Raising a lower bound a few operators at a time: two C–C π bonds of para-xylylene with its C5–C6 bond stretched to 2.25 Å

para-xylylene (C₈H₈, SMILES C=C1C=CC(=C)C=C1, with its heavy atoms numbered from the left), with its C5–C6 bond stretched from 1.35 to 2.25 Å. Bond lengths in Å: C7–C8 1.34. We keep 4 electrons in 4 delocalized RHF/6-31G orbitals, named by their main parts, and freeze the other 52. Filled in the mean field: 1 = p(C5) + p(C7) + p(C8), 2 = p(C5) + p(C6). Empty: 3 = p(C5) − p(C6) − p(C8), 4 = p(C5) − p(C7) + p(C8).

Let a_p and b_p remove an up and a down electron from orbital p, and E_pq = a_p†a_q + b_p†b_q. Then H = Σ h_pq E_pq + ½ Σ (pq|rs) (E_pq E_rs − δ_qr E_ps) is defined by these rounded integrals, with h_pq = h_qp and (pq|rs) = (qp|rs) = (rs|pq). Any others are set to zero. That can drop small repulsion integrals, apart from their mean field, which we add to h. With that and the rounding, this H is only a model of the active space. Energies are in millihartree.
h11 = −1184, h22 = −921, h33 = −860, h44 = −779, h12 = 5, h13 = −34, h14 = 48, h23 = −17, h24 = −10, h34 = 10
(11|11) = 406, (11|22) = 189, (11|33) = 295, (11|44) = 403, (22|22) = 355, (22|33) = 263, (22|44) = 209, (33|33) = 326, (33|44) = 324, (44|44) = 431
(12|12) = 23, (13|13) = 60, (14|14) = 91, (23|23) = 83, (24|24) = 23, (34|34) = 96
(11|12) = −36, (11|13) = −8, (11|14) = −40, (11|23) = 62, (11|24) = 8, (11|34) = −56, (22|12) = 31, (22|13) = 13, (22|14) = 2, (22|23) = −80, (22|24) = −8, (22|34) = 45, (33|12) = 7, (33|13) = 16, (33|14) = 24, (33|23) = 29, (33|24) = 16, (33|34) = 27, (44|12) = −22, (44|13) = 14, (44|14) = −40, (44|23) = 66, (44|24) = 23, (44|34) = −27
(12|13) = 28, (12|14) = −2, (12|23) = −16, (12|24) = 12, (12|34) = 42, (13|14) = −33, (13|23) = 4, (13|24) = 32, (13|34) = 60, (14|23) = 17, (14|24) = −12, (14|34) = 3, (23|24) = 21, (23|34) = −11, (24|34) = 33

E₀ is the lowest energy of this finite-basis H for 4 electrons with total spin 0. ⟨H⟩ is linear in the moments γ_pq = ⟨E_pq⟩ and Γ(pq|rs) = ⟨E_pq E_rs⟩ − δ_qr γ_ps, the spin-free one- and two-electron reduced density matrices (RDMs). As H is real, we can take the state to be real, with γ_pq = γ_qp and Γ(pq|rs) = Γ(rs|pq) = Γ(qp|sr). Minimizing ⟨H⟩ over all values of the moments that meet a chosen set of necessary conditions is a semidefinite program, and gives a lower bound (the variational 2-RDM method, or bootstrap).

Our operators are the excitations E_pq, the triplet excitations M_pq = √6 b_p†a_q, the singlet pairs S_pq = b_q a_p + b_p a_q, the triplet pairs T_pq = √6 a_q a_p, the hole pairs S† and T†, and c_p = √2 a_p and c†. The square roots only clear fractions. Averaging a state over all directions of its spin leaves γ and Γ unchanged, so we always do so, for trial states too. Then γ and Γ determine the averages of our operators' products. Normal ordering gives
⟨E_pq†E_rs⟩ = δ_pr γ_qs + Γ(qp|rs)
⟨M_pq†M_rs⟩ = 3δ_pr γ_qs − Γ(qp|rs) − 2Γ(qs|rp)
⟨S_pq†S_rs⟩ = Γ(pr|qs) + Γ(ps|qr)

The N-representability conditions that we impose are:
- Sum rules, two for the number of electrons and one for the total spin: Σ γ_pp = 4, Σ_r Γ(pq|rr) = 3γ_pq and Σ_r Γ(pr|rq) = 0.
- Box bounds: 0 ≤ γ_pp ≤ 2, 0 ≤ Γ(pp|qq) ≤ 4, and any other γ is within ±1 and Γ within ±2.
- ⟨A†A⟩ ≥ 0 for each single operator A above.
- The square O†O has ⟨O†O⟩ ≥ 0 for every real combination O of the operators in a chosen basis, so that their moment matrix ⟨A†B⟩ is positive semidefinite. It has a block for each type of operator, and the constant 1 counts as type E. Complete blocks give the P (S, T), Q (S†, T†) and G (E, M) conditions.

This H is small enough to diagonalize, so we do that first. To make a trial state, we take the main kets of the exact lowest state, and optimize and round their amplitudes. This trial state, which we don't normalize, gives an upper bound. In its kets, pq creates the singlet pair a_p†b_q† + a_q†b_p†, and pp creates a_p†b_p†.
ψ = 200|11 22⟩ − 51|11 33⟩ + 26|11 23⟩ − 21|22 44⟩ + 16|12 34⟩ − 13|22 33⟩ + 10|22 34⟩ − 8|11 34⟩ + 8|33 44⟩ + 7|14 23⟩ + 4|11 24⟩ − 4|23 44⟩ − 3|11 44⟩ − 2|12 44⟩ − 2|24 33⟩
Its energy is U ≈ −2786.930, and its correlation energy, counted from its first ket, is 48. The orbitals hold 1.94, 1.83, 0.18 and 0.05 electrons. By the gap we mean U minus the lower bound, and by a gain or loss a rise or fall of the lower bound. We also solve with complete blocks beforehand, and use that bound and E₀ to judge our progress and decide when to stop.

We start with the operators that act only within orbitals {1, 4}:
Block E: 1, E11, E14, E41, E44
Block M: M11, M14, M41, M44
Block S: S11, S14, S44
Block S†: S11†, S14†, S44†
Block T: T14
Block T†: T14†
Block c: c1, c4
Block c†: c1†, c4†
The bound is then −7916.

At each step we look for single operators or small groups that would rule out the current minimizer, and shortlist them, mainly by cheap estimates that use ψ. We try each candidate by solving again, and keep the one that raises the bound most per operator. Those that we show or work through are picked afterwards: the winner, and a sample that favours large gains and violations. Choices are made before rounding, and ties or very near ties are broken arbitrarily. Gains, losses and computed bounds follow from the rounded gaps, so a very small gain or loss shows as zero. Moments, matrix entries, weights and other diagnostics are each rounded from unrounded values, so they can disagree in the last digits, or show as zero when small. Numbers are computed in floating point unless they are called proved. Proved bounds are rounded outwards, and the windows between them come from the printed numbers, as do percentages. By the minimizer we mean the optimal moments, taken near their analytic centre if they aren't unique.

The dual solution is a certificate: it writes ⟨H⟩ as the bound plus nonnegative terms, such as weighted squares. A term's slack is its value in ψ, so the slacks add up to the gap and show where the bound, or ψ, falls short. In a tight certificate, an operator's square can therefore have a large weight only if the operator nearly annihilates ψ. A certificate's split into squares isn't unique, so squares that we quote in different places can come from different splits.

Step 1. The gap is 5129. We try 51 candidates, and show 12.
Slack in each block or other part of the certificate, leaving out any that rounds to zero: box bounds 5081, single operators 39, E 1, M 3, S† 3, T 1, T† 1.
Terms with most slack, taking at most one from each block: 222(2 − Γ(22|23)) has 393; 113(2 + Γ(11|23)) has 263.
(a) The minimizer has Γ(12|31) = −2 (−0.17 in ψ; coefficient 56 in ⟨H⟩, counting every term with this moment), Γ(11|23) = −2 (0.34 in ψ; coefficient 124 in ⟨H⟩), γ11 = 1.98, γ33 = 0, Γ(11|11) = 1.98, Γ(22|33) = 0 and Γ(23|32) = 0. For O = M11 − M23,
⟨O†O⟩ = [3γ11 − 3Γ(11|11)] + [3γ33 − 2Γ(22|33) − Γ(23|32)] + 2[Γ(11|23) + 2Γ(12|31)] = 0.00 + 0.00 − 12.00 = −12.00, against 0.4 in ψ.
Adding M23 would constrain Γ(11|23), Γ(23|44), Γ(12|34), Γ(13|24) and 4 more, whose box-bound terms have slack 263 + 242 + 162 + 115 + 176 = 958. It gains 896.
(b) The minimizer has Γ(13|43) = −2 (0.00 in ψ; coefficient 120 in ⟨H⟩), Γ(11|44) = 0, Γ(14|41) = 0 and Γ(33|33) = 0. For O = S14 + S33,
⟨O†O⟩ = [Γ(11|44) + Γ(14|41)] + 2Γ(33|33) + 4Γ(13|43) = 0.00 + 0.00 − 8.00 = −8.00, against 0.25 in ψ.
Adding S33 would constrain Γ(13|43), Γ(34|34) and Γ(13|13), whose box-bound terms have slack 240 + 194 + 113 = 547. It gains 544.
(c) The minimizer has Γ(34|44) = 2 (−0.01 in ψ; coefficient −54 in ⟨H⟩) and Γ(24|44) = −2 (0.00 in ψ; coefficient 46 in ⟨H⟩). For A = M24, B = M34 and C = M44,
⟨A†A⟩ = 3γ44 − 2Γ(22|44) − Γ(24|42) = 0
⟨A†B⟩ = −2Γ(23|44) − Γ(24|43) = 6, ⟨B†B⟩ = 3γ44 − 2Γ(33|44) − Γ(34|43) = 0.06
⟨A†C⟩ = −3Γ(24|44) = 6, ⟨B†C⟩ = −3Γ(34|44) = −6, ⟨C†C⟩ = 3γ44 − 3Γ(44|44) = 0
So O = A − B − C has ⟨O†O⟩ = −36, against 0.2 in ψ.
Adding M24 and M34 would constrain Γ(23|44), Γ(11|34), Γ(13|41), Γ(34|44) and 8 more, whose box-bound terms have slack 242 + 206 + 128 + 90 + 346 = 1012. They gain 1079, and separately they gain 336 and 545.
Gains from other candidates: E21, E34 and E43 → 1571; E23 → 632; M13 → 569; M21 → 328; M24 → 336; M34 → 545; S12 → 125; S22† → 139; S23† → 491.
We keep M23. The new certificate has M23 in the square of M23 − 0.8 M44 − 0.76 M11 − 0.28 M14 + …, with weight 74, and its cross terms with M23 supply 113 of the coefficient 124 of Γ(11|23) in ⟨H⟩.

In tables, O combines the new operators, and perhaps some already in the basis, so that its square has a negative average at the minimizer.

Step 2. The gap is 4233. We try 49 candidates, and show 10.
The off-diagonal moments that lower the minimizer's energy most, relative to ψ, are Γ(22|23) = 2 (0.23 in ψ; coefficient −160 in ⟨H⟩), Γ(23|44) = −2 (0.00 in ψ; coefficient 132 in ⟨H⟩), Γ(13|43) = −2 (0.00 in ψ; coefficient 120 in ⟨H⟩) and Γ(13|34) = −2 (−0.03 in ψ; coefficient 120 in ⟨H⟩).
The minimizer has Γ(13|43) = −2 (0.00 in ψ; coefficient 120 in ⟨H⟩), Γ(12|42) = −2 (0.00 in ψ; coefficient 24 in ⟨H⟩), Γ(23|23) = −2 (−0.45 in ψ; coefficient 83 in ⟨H⟩), Γ(11|44) = 0.09, Γ(14|41) = −0.09, Γ(22|22) = 1.50 and Γ(33|33) = 0.31. For O = S14 + 0.9 S33 + 0.8 S22,
⟨O†O⟩ = [Γ(11|44) + Γ(14|41)] + 1.62Γ(33|33) + 1.28Γ(22|22) + 3.6Γ(13|43) + 3.2Γ(12|42) + 2.88Γ(23|23) = 0.00 + 0.50 + 1.92 − 7.20 − 6.40 − 5.76 = −16.94, against 1.2 in ψ.
Adding S22 and S33 would constrain Γ(13|43), Γ(34|34), Γ(23|23), Γ(13|13) and 3 more, whose box-bound terms have slack 240 + 194 + 128 + 113 + 140 = 815. They gain 779, and separately they gain 106 and 517.
Other candidates:
add | O | ⟨O†O⟩ | in ψ | gain
E13 | E13 − E14 | −3.7 | 0.10 | 422
E21 | E14 − 0.9 E21 | −3.3 | 0.18 | 275
E34 | E14 + E34 | −3.9 | 0.09 | 656
M13 | M11 + M13 | −17 | 0.1 | 567
M22 | M22 + M23 | −12 | 0.2 | 707
M34 | M34 − 0.7 M14 + 0.7 M23 | −16 | 0.2 | 492
S33 | S14 + 0.9 S33 | −6.7 | 0.20 | 517
S13† | S11† − S13† | −12 | 0.1 | 459
S23† | S14† + S23† | −8.0 | 0.07 | 492
We keep M22, which flips the spin in p(C5) + p(C6).

Step 3. The gap is 3526. We try 47 candidates.
Slack by part: box bounds 3475, single operators 7, E 2, M 36, S 3, S† 3.
Terms with most slack: 120(2 + Γ(13|43)) has 240; 105(2 − Γ(11|34)) has 206; 96(2 + Γ(34|34)) has 194.
As a check, we then solve for each operator not yet in block E, with these gains: E12 → 350; E13 → 412; E21 → 265; E22 → 11; E23 → 30; E24 → 201; E31 → 230; E32 → 16; E33 → 11; E34 → 655; E42 → 188; E43 → 535.
And for each not yet in block M: M12 → 395; M13 → 632; M21 → 296; M24 → 595; M31 → 287; M32 → 116; M33 → 0; M34 → 537; M42 → 254; M43 → 459.
And for each not yet in block S: S12 → 135; S13 → 479; S22 → 106; S23 → 478; S24 → 235; S33 → 509; S34 → 315.
And for each not yet in block S†: S12† → 216; S13† → 450; S22† → 129; S23† → 472; S24† → 139; S33† → 375; S34† → 234.
And for each not yet in block T†: T12† → 66; T13† → 0; T23† → 0; T24† → 0; T34† → 7.
And for each not yet in block c: c2 → 12; c3 → 1.
And for each not yet in block c†: c2† → 1; c3† → 5.
The best of these is also the best of our candidates. We keep E34. Since E34 takes an electron from the nearly empty orbital 4, it nearly annihilates ψ, and its square averages to only 0.063 there. The new certificate has E34 in the square of E11 − 0.74 E34 − 0.03 E41 − 1.44 + …, with weight 137, and its cross terms with E34 supply all of the coefficient 6 of Γ(14|34) in ⟨H⟩.

Step 4. The gap is 2871. We try 45 candidates, and show 7.
Off the diagonal, the energy is lowered most by Γ(23|44) = −2 (0.00 in ψ; coefficient 132 in ⟨H⟩), Γ(13|43) = −2 (0.00 in ψ; coefficient 120 in ⟨H⟩) and Γ(34|34) = −2 (0.02 in ψ; coefficient 96 in ⟨H⟩).
The minimizer has Γ(13|42) = −2 (0.02 in ψ; coefficient 64 in ⟨H⟩), Γ(12|43) = −2 (−0.02 in ψ; coefficient 84 in ⟨H⟩), Γ(11|44) = 0.28, Γ(14|41) = −0.27, Γ(22|33) = 0.42 and Γ(23|32) = −0.13. For O = S14 + S23,
⟨O†O⟩ = [Γ(11|44) + Γ(14|41)] + [Γ(22|33) + Γ(23|32)] + 2[Γ(12|43) + Γ(13|42)] = 0.01 + 0.29 − 8.00 = −7.70, against 0.07 in ψ.
Adding S23 would constrain Γ(12|43), Γ(24|34), Γ(13|42) and Γ(12|13), whose box-bound terms have slack 166 + 132 + 129 + 113 = 540. It gains 482.
Other candidates:
add | O | ⟨O†O⟩ | in ψ | gain
E13 | E13 − E14 | −4.6 | 0.10 | 408
E31, E42 | E44 + 0.9 E42 + 0.8 E31 | −9.3 | 2.8 | 587
M13 | M11 + M13 | −17 | 0.1 | 324
M24 | M24 + 0.9 M22 | −15 | 0.1 | 395
S24 | S14 − 0.9 S24 | −6.7 | 0.05 | 233
S33 | S33 + 0.8 S14 + 0.8 S44 | −11 | 0.3 | 502
We keep S33.

Step 5. The gap is 2369. We try 46 candidates, and show 9.
Slack by part: box bounds 2238, single operators 19, E 43, M 38, S 28, S† 3.
The minimizer has Γ(14|23) = −2 (−0.02 in ψ; coefficient 34 in ⟨H⟩), γ22 = 0.73, γ44 = 0.56, Γ(14|41) = −0.48 and Γ(23|32) = −0.17. For O = E14 + 0.9 E32,
⟨O†O⟩ = [γ44 + Γ(14|41)] + 0.81[γ22 + Γ(23|32)] + 1.8Γ(14|23) = 0.08 + 0.45 − 3.60 = −3.07, against 1.5 in ψ.
Adding E32 would constrain γ24, Γ(23|34), Γ(14|32), Γ(23|44) and Γ(14|23), whose box-bound terms have slack 29 + 20 + 16 + 4 + 4 = 73. It gains 53.
Other candidates:
add | O | ⟨O†O⟩ | in ψ | gain
E12 | E14 + 0.9 E12 | −4.8 | 0.08 | 506
E31 | E31 − 0.9 E14 + 0.7 E44 | −5.3 | 1.7 | 214
E42 | E44 + 0.9 E42 | −3.9 | 1.6 | 300
M12, M13, M24 | M11 + 0.9 M13 − 0.9 M24 + 0.8 M12 | −54 | 0.2 | 1324
M13 | M11 + M13 | −17 | 0.1 | 331
M24 | M24 + 0.9 M22 | −14 | 0.1 | 393
M32 | M32 − 0.9 M23 | −7.0 | 3.2 | 116
S23 | S23 + S44 | −7.6 | 0.10 | 497
We keep E12. Since E12 puts an electron into the nearly full orbital 1, it nearly annihilates ψ, and its square averages to only 0.064 there. The new certificate has E12 in the square of E11 − 0.89 E34 − 0.53 E12 − 1.55 + …, with weight 89, and its cross terms with E12 supply all of the coefficient 84 of Γ(12|43) in ⟨H⟩.

Step 6. The gap is 1863. We try 48 candidates, and show 8.
Terms with most slack: 78(2 + Γ(23|42)) has 158; 66(2 + Γ(24|34)) has 132; 64(2 + Γ(13|42)) has 129.
Off the diagonal, the energy is lowered most by Γ(23|44) = −2 (0.00 in ψ; coefficient 132 in ⟨H⟩), Γ(13|34) = −1.34 (−0.03 in ψ; coefficient 120 in ⟨H⟩), Γ(22|23) = 1.18 (0.23 in ψ; coefficient −160 in ⟨H⟩) and Γ(11|34) = 1.31 (0.04 in ψ; coefficient −112 in ⟨H⟩).
The minimizer has Γ(24|44) = −2 (0.00 in ψ; coefficient 46 in ⟨H⟩), γ24 = −1 (0.03 in ψ; coefficient −20 in ⟨H⟩), γ22 = 0.81, γ44 = 0.59, Γ(24|42) = 0.15 and Γ(44|44) = 0.17. For O = E42 + E44,
⟨O†O⟩ = [γ22 + Γ(24|42)] + [γ44 + Γ(44|44)] + 2[γ24 + Γ(24|44)] = 0.96 + 0.76 − 6.00 = −4.28, against 1.9 in ψ.
Adding E42 would constrain Γ(24|34), Γ(24|44), Γ(14|42), Γ(14|24) and γ24, whose box-bound terms have slack 132 + 104 + 64 + 48 + 10 = 358. It gains 263.
Other candidates:
add | O | ⟨O†O⟩ | in ψ | gain
E13, E24 | E13 − E14 + 0.8 E24 | −11 | 0.2 | 592
E23 | E23 − 0.8 E12 − 0.8 E34 | −5.4 | 0.25 | 140
E31 | E31 − 0.9 E14 − 0.7 E41 | −5.4 | 2.4 | 290
M24 | M24 + 0.9 M22 | −14 | 0.1 | 259
M31 | M31 + 0.8 M11 − 0.7 M23 | −15 | 5.6 | 215
S23 | S23 + S44 | −7.5 | 0.10 | 362
S23† | S11† + S23† | −7.6 | 0.20 | 335
We keep S23. The new certificate has S23 in the square of S14 + 0.7 S23 + 0.65 S33 + 0.52 S44 + …, with weight 46, and its cross terms with S23 supply all of the coefficient 66 of Γ(24|34) in ⟨H⟩.

Step 7. The gap is 1501. We try 47 candidates, and show 10.
Slack by part: box bounds 1346, single operators 31, E 53, M 45, S 25, S† 1.
(a) The minimizer has Γ(14|42) = 2 (−0.01 in ψ; coefficient −24 in ⟨H⟩), Γ(24|44) = −2 (0.00 in ψ; coefficient 46 in ⟨H⟩), γ44 = 0.61, Γ(14|41) = −0.57, Γ(14|44) = 0.07, Γ(24|42) = 0.33 and Γ(44|44) = 0.06. For O = E24 − 0.9 E14 + 0.7 E44,
⟨O†O⟩ = [γ44 + Γ(24|42)] + 0.81[γ44 + Γ(14|41)] + 0.49[γ44 + Γ(44|44)] − 1.8Γ(14|42) + 1.4Γ(24|44) − 1.26Γ(14|44) = 0.94 + 0.03 + 0.33 − 3.60 − 2.80 − 0.09 = −5.19, against 0.11 in ψ.
Adding E24 would constrain Γ(24|44), Γ(14|42), Γ(12|42), Γ(14|24) and γ24, whose box-bound terms have slack 104 + 64 + 48 + 48 + 10 = 274. It gains 214.
(b) The minimizer has Γ(22|24) = 2 (0.04 in ψ; coefficient −16 in ⟨H⟩), γ24 = −1 (0.03 in ψ; coefficient −20 in ⟨H⟩), γ22 = 0.81, Γ(22|22) = 0 and Γ(22|44) = 0.74. For O = M24 + 0.9 M22,
⟨O†O⟩ = [3γ44 − 2Γ(22|44) − Γ(24|42)] + 0.81[3γ22 − 3Γ(22|22)] + 1.8[3γ24 − 3Γ(22|24)] = 0.02 + 1.97 − 16.20 = −14.21, against 0.1 in ψ.
Adding M24 would constrain Γ(23|42), Γ(24|44), Γ(14|42), Γ(14|24) and 2 more, whose box-bound terms have slack 158 + 104 + 64 + 48 + 30 = 404. It gains 308.
(c) The minimizer has Γ(11|13) = 2 (0.00 in ψ; coefficient −16 in ⟨H⟩), γ13 = −1 (0.00 in ψ; coefficient −68 in ⟨H⟩), γ11 = 1.59, γ33 = 1.00, Γ(11|11) = 1.26, Γ(11|33) = 1.45 and Γ(13|31) = −0.71. For O = M11 + M13,
⟨O†O⟩ = [3γ11 − 3Γ(11|11)] + [3γ33 − 2Γ(11|33) − Γ(13|31)] + 2[3γ13 − 3Γ(11|13)] = 0.99 + 0.81 − 18.00 = −16.20, against 0.1 in ψ.
Adding M13 would constrain Γ(13|14), Γ(13|41), Γ(11|13), Γ(12|33) and 2 more, whose box-bound terms have slack 126 + 61 + 20 + 12 + 14 = 233. It gains 270.
Gains from other candidates: E24 and E42 → 290; S24 → 228; S13† and S22† → 298; S22† → 128; T24 → 24; T34 → 6; c3† → 4.
We keep M24. The new certificate has M24 in the square of M24 + 0.25 M14 − 0.23 M23 − 0.11 M44 + …, with weight 56, and its cross terms with M24 supply 36 of the coefficient 46 of Γ(24|44) in ⟨H⟩.

Step 8. The gap is 1193. We try 43 candidates.
Off the diagonal, the energy is lowered most by Γ(23|44) = −2 (0.00 in ψ; coefficient 132 in ⟨H⟩), Γ(22|23) = 1.22 (0.23 in ψ; coefficient −160 in ⟨H⟩), Γ(13|34) = −1.34 (−0.03 in ψ; coefficient 120 in ⟨H⟩) and Γ(13|41) = 2 (−0.02 in ψ; coefficient −66 in ⟨H⟩).
As a check, we then solve for each operator not yet in block E, with these gains: E13 → 299; E21 → 73; E22 → 95; E23 → 130; E24 → 62; E31 → 282; E32 → 37; E33 → 95; E42 → 18; E43 → 60.
And for each not yet in block M: M12 → 221; M13 → 234; M21 → 59; M31 → 215; M32 → 189; M33 → 0; M34 → 174; M42 → 121; M43 → 132.
And for each not yet in block S: S12 → 14; S13 → 213; S22 → 285; S24 → 65; S34 → 141.
And for each not yet in block S†: S12† → 29; S13† → 189; S22† → 129; S23† → 3; S24† → 18; S33† → 5; S34† → 121.
And for each not yet in block T: T12 → 0; T13 → 0; T23 → 0; T24 → 17; T34 → 5.
And for each not yet in block T†: T12† → 0; T13† → 50; T23† → 0; T24† → 0; T34† → 0.
And for each not yet in block c: c2 → 0; c3 → 3.
And for each not yet in block c†: c2† → 0; c3† → 4.
The best of these is also the best of our candidates. We keep E13.

Step 9. The gap is 894. We try 38 candidates, and show 8.
Slack by part: box bounds 686, single operators 26, E 69, M 61, S 52.
Terms with most slack: 83(2 + Γ(23|23)) has 128; 42(2 + Γ(23|24)) has 81.
(a) The minimizer has Γ(12|42) = −2 (0.00 in ψ; coefficient 24 in ⟨H⟩), Γ(22|22) = 0 (1.78 in ψ), Γ(11|44) = 0.23 and Γ(14|41) = −0.17. For O = S14 + S22,
⟨O†O⟩ = [Γ(11|44) + Γ(14|41)] + 2Γ(22|22) + 4Γ(12|42) = 0.06 + 0.00 − 8.00 = −7.94, against 3.6 in ψ.
Adding S22 would constrain Γ(23|23), Γ(12|42), Γ(12|12) and Γ(24|24), whose box-bound terms have slack 128 + 48 + 47 + 45 = 268. It gains 279.
(b) The minimizer has Γ(23|43) = 2 (−0.01 in ψ; coefficient −22 in ⟨H⟩), γ33 = 1.49, γ44 = 0.52, Γ(22|33) = 1.17, Γ(23|32) = −0.68, Γ(33|44) = 0.66 and Γ(34|43) = −0.21. For O = M34 + 0.8 M23,
⟨O†O⟩ = [3γ44 − 2Γ(33|44) − Γ(34|43)] + 0.64[3γ33 − 2Γ(22|33) − Γ(23|32)] − 4.8Γ(23|43) = 0.45 + 1.80 − 9.60 = −7.35, against 0.37 in ψ.
Adding M34 would constrain Γ(23|43), whose box-bound term has slack 44. It gains 49.
Gains from other candidates: E24 → 84; M12 → 228; M42 → 125; S13† → 9; S22† → 130; S34† → 11.
We keep S22, which takes a singlet pair from p(C5) + p(C6).

Step 10. The gap is 615. We try 40 candidates, and show 13.
(a) The minimizer has Γ(12|22) = −2 (0.01 in ψ; coefficient 62 in ⟨H⟩) and γ22 = 1.22 (1.83 in ψ). For A = M12 and B = M22,
⟨A†A⟩ = 3γ22 − 2Γ(11|22) − Γ(12|21) = 0
⟨A†B⟩ = −3Γ(12|22) = 6, ⟨B†B⟩ = 3γ22 − 3Γ(22|22) = 2.23
So O = A − 0.8B has ⟨O†O⟩ = −8.2, against 0.27 in ψ.
Adding M12 would constrain Γ(12|22) and Γ(12|32), whose box-bound terms have slack 81 + 64 = 145. It gains 168.
(b) The minimizer has Γ(13|33) = −1.81 (0.00 in ψ; coefficient 32 in ⟨H⟩), Γ(14|33) = 2 (0.00 in ψ; coefficient 48 in ⟨H⟩), Γ(13|14) = 0.75 (0.09 in ψ; coefficient −66 in ⟨H⟩), γ11 = 1.22, γ33 = 1.25, Γ(13|31) = −0.55, Γ(14|41) = −0.03 and Γ(33|33) = 1.18. For O = E13 + 0.9 E33 − 0.9 E41,
⟨O†O⟩ = [γ33 + Γ(13|31)] + 0.81[γ33 + Γ(33|33)] + 0.81[γ11 + Γ(14|41)] + 1.8Γ(13|33) − 1.8Γ(13|14) − 1.62Γ(14|33) = 0.70 + 1.97 + 0.96 − 3.26 − 1.35 − 3.24 = −4.22, against 1.7 in ψ.
Adding E33 would constrain Γ(14|33), whose box-bound term has slack 8. It gains 106.
(c) The minimizer has Γ(12|32) = 2 (0.00 in ψ; coefficient −32 in ⟨H⟩) and Γ(23|24) = −2 (−0.07 in ψ; coefficient 42 in ⟨H⟩). For A = M32, B = M21 and C = M24,
⟨A†A⟩ = 3γ22 − 2Γ(22|33) − Γ(23|32) = 2.20
⟨A†B⟩ = −3Γ(12|32) = −6, ⟨B†B⟩ = 3γ11 − 2Γ(11|22) − Γ(12|21) = 0
⟨A†C⟩ = −3Γ(23|24) = 6, ⟨B†C⟩ = 3γ14 − Γ(12|24) − 2Γ(14|22) = 2.55, ⟨C†C⟩ = 3γ44 − 2Γ(22|44) − Γ(24|42) = 0.16
So O = A + 0.9B − 0.9C has ⟨O†O⟩ = −23, against 5.4 in ψ.
Adding M21 and M32 would constrain Γ(23|24), Γ(12|22), Γ(12|32), Γ(12|23) and 4 more, whose box-bound terms have slack 81 + 81 + 64 + 45 + 62 = 333. They gain 324, and separately they gain 133 and 123.
Gains from other candidates: E22 → 106; E23 → 167; E24 → 32; E32 → 117; M31 → 102; M42 → 80; S12 → 158; S34 → 99; S12† and S23† → 97; S34† → 15.
We keep M12.

Step 11. The gap is 447. We try 32 candidates, and show 7.
Terms with most slack: 42(2 + Γ(23|24)) has 81; 26(2 − Γ(12|23)) has 51.
Off the diagonal, the energy is lowered most by Γ(11|23) = −2 (0.34 in ψ; coefficient 124 in ⟨H⟩), Γ(13|34) = −1.19 (−0.03 in ψ; coefficient 120 in ⟨H⟩) and Γ(12|34) = −1.26 (−0.08 in ψ; coefficient 84 in ⟨H⟩).
add | O | ⟨O†O⟩ | in ψ | gain
E31 | E34 + 0.7 E31 | −0.88 | 0.90 | 34
E32 | E32 + 0.8 E13 − 0.7 E41 | −5.0 | 2.7 | 106
E43 | E43 + 0.9 E13 + 0.7 E12 | −2.0 | 0.10 | 29
M13 | M13 + M22 | −8.8 | 0.19 | 96
M31 | M22 + M31 | −8.2 | 5.5 | 110
M32 | M24 − 0.8 M32 | −7.9 | 3.1 | 164
S34 | S34 + 0.9 S22 | −5.9 | 2.7 | 97
We keep M32.

Step 12. The gap is 282.7. We try 33 candidates, and show 13.
Slack by part: box bounds 88, single operators 3, E 62, M 59, S 71.
Terms with most slack: the square of S14 + 0.91 S33 + 0.88 S11 + 0.84 S44 + … with weight 18 has 48; 22(2 − Γ(23|43)) has 44; the square of M14 + 0.85 M11 + 0.85 M44 + 0.67 M22 + … with weight 33 has 41.
(a) The minimizer has Γ(13|23) = −2 (0.00 in ψ; coefficient 8 in ⟨H⟩), γ11 = 1.36, γ33 = 0.90, Γ(11|33) = 0.78, Γ(13|31) = −0.16, Γ(22|33) = 0.90 and Γ(23|32) = −0.47. For O = M23 − 0.9 M31,
⟨O†O⟩ = [3γ33 − 2Γ(22|33) − Γ(23|32)] + 0.81[3γ11 − 2Γ(11|33) − Γ(13|31)] + 5.4Γ(13|23) = 1.37 + 2.17 − 10.80 = −7.26, against 4.7 in ψ.
Adding M31 gains 68.7.
(b) The minimizer has Γ(23|43) = 2 (−0.01 in ψ; coefficient −22 in ⟨H⟩), γ44 = 0.23 and Γ(34|43) = −0.07. For O = E34 − 0.9 E23,
⟨O†O⟩ = [γ44 + Γ(34|43)] + 0.81[γ33 + Γ(23|32)] − 1.8Γ(23|43) = 0.16 + 0.35 − 3.60 = −3.09, against 0.23 in ψ.
Adding E23 gains 75.4.
Gains from other candidates: E24 → 4.5; E32 → 45.8; M13 → 61.0; M21 → 34.0; M34 → 47.7; M43 → 62.9; S34 → 14.6; S12†, S24† and S33† → 51.0; S23† → 15.0; S24† and S33† → 36.4; T13 → 0.3.
We keep E23.

Steps 13 to 27, showing only what we keep:
step | gap | add | O | ⟨O†O⟩ | in ψ | gain
13 | 207.3 | M31 | M23 − 0.9 M31 | −7.2 | 4.7 | 70.9
14 | 136.4 | E22 | E14 + 0.8 E22 + 0.6 E41 | −2.7 | 2.8 | 36.3
15 | 100.1 | E32 | E23 + 0.8 E44 + 0.6 E32 − 0.3 E22 | −0.38 | 0.32 | 18.3
16 | 81.8 | E21 | E12 + E21 | −2.2 | 0.29 | 20.5
17 | 61.3 | E42 | E13 + 0.7 E23 + 0.5 E42 + 0.2 E32 | −0.25 | 0.28 | 20.9
18 | 40.4 | E31 | E13 − 0.7 E14 + 0.4 E31 − 0.2 E41 | −0.20 | 0.21 | 15.7
19 | 24.74 | E24 | E24 + 0.8 E23 + 0.3 E32 | −0.34 | 0.10 | 8.00
20 | 16.74 | E43 | E14 + 0.9 E12 + 0.9 E13 + 0.9 E43 | −0.17 | 0.075 | 6.16
21 | 10.58 | M13 | M13 + 0.6 M22 + 0.5 M23 − 0.1 M31 | −0.17 | 0.062 | 2.38
22 | 8.20 | M42 | M23 − 0.5 M14 + 0.2 M22 − 0.2 M32 − 0.1 M42 | −0.034 | 0.041 | 1.02
23 | 7.18 | M34 | M23 + M44 − 0.8 M34 + 0.4 M22 − 0.2 M32 − 0.1 M41 | −0.067 | 0.080 | 0.69
24 | 6.49 | S33† | S11† + 0.1 S33† + 0.1 S44† | −0.042 | 0.024 | 0.90
25 | 5.59 | M21 | M12 − 0.6 M11 + 0.6 M21 | −0.10 | 0.14 | 0.70
26 | 4.89 | M43 | M44 − 0.7 M34 + 0.4 M24 − 0.3 M43 + 0.2 M22 | −0.027 | 0.048 | 0.44
27 | 4.45 | S22†, S23†, S34† | S22† − 0.6 S23† + 0.2 S33† + 0.1 S34† | −0.043 | 0.0066 | 1.05

With 29 operators added, the bound is −2790.33 and the gap is 3.40. We stop here to keep the program small.

Gains from completing one block: E → 0.00; M → 0.00; S → 0.79; S† → 0.48; T → 0.28; T† → 0.28.
Completing every block, which gives all of P, Q and G, would leave a gap of 2.042. Adding the T1 and T2 conditions as well, ⟨O†O + OO†⟩ ≥ 0 for every cubic O, would leave 0.184.

The sum-of-squares certificate for the conditions that we chose, rounded to rational numbers and verified in exact arithmetic, proves E₀ ≥ −2790.33. These are some of its main squares:
weight | operator | slack
135 | E34 − 0.57 E11 + 0.57 E13 + 0.73 + … | 0.65
95 | E14 − 0.45 E13 + 0.23 E23 + 0.45 + … | 0.20
55 | E13 + 0.5 E23 + 0.43 E24 + 0.27 E44 + … | 0.30
38 | S22† − 0.93 S23† + 0.14 S14† + 0.13 S33† + … | 0.22
37 | M14 + 0.38 M11 + 0.35 M22 + 0.25 M23 + … | 0.28
16 | M23 + 0.83 M22 + 0.73 M24 + 0.5 M13 + … | 0.38
To see why S22† and S33† go together, note that S22†|11 33⟩ = S33†|11 22⟩. These kets have amplitudes −51 and 200 in ψ, so they cancel in S22† + 0.26 S33†. Its square averages to 0.013 in ψ, against 0.24 for S22† alone.

With the trial state, we have proved −2790.33 ≤ E₀ ≤ −2786.93, a window of 3.40, or 7.1% of ψ's correlation energy. Our earlier diagonalization gave E₀ ≈ −2787.11, so the lower bound is off by 3.22 and the upper by 0.18.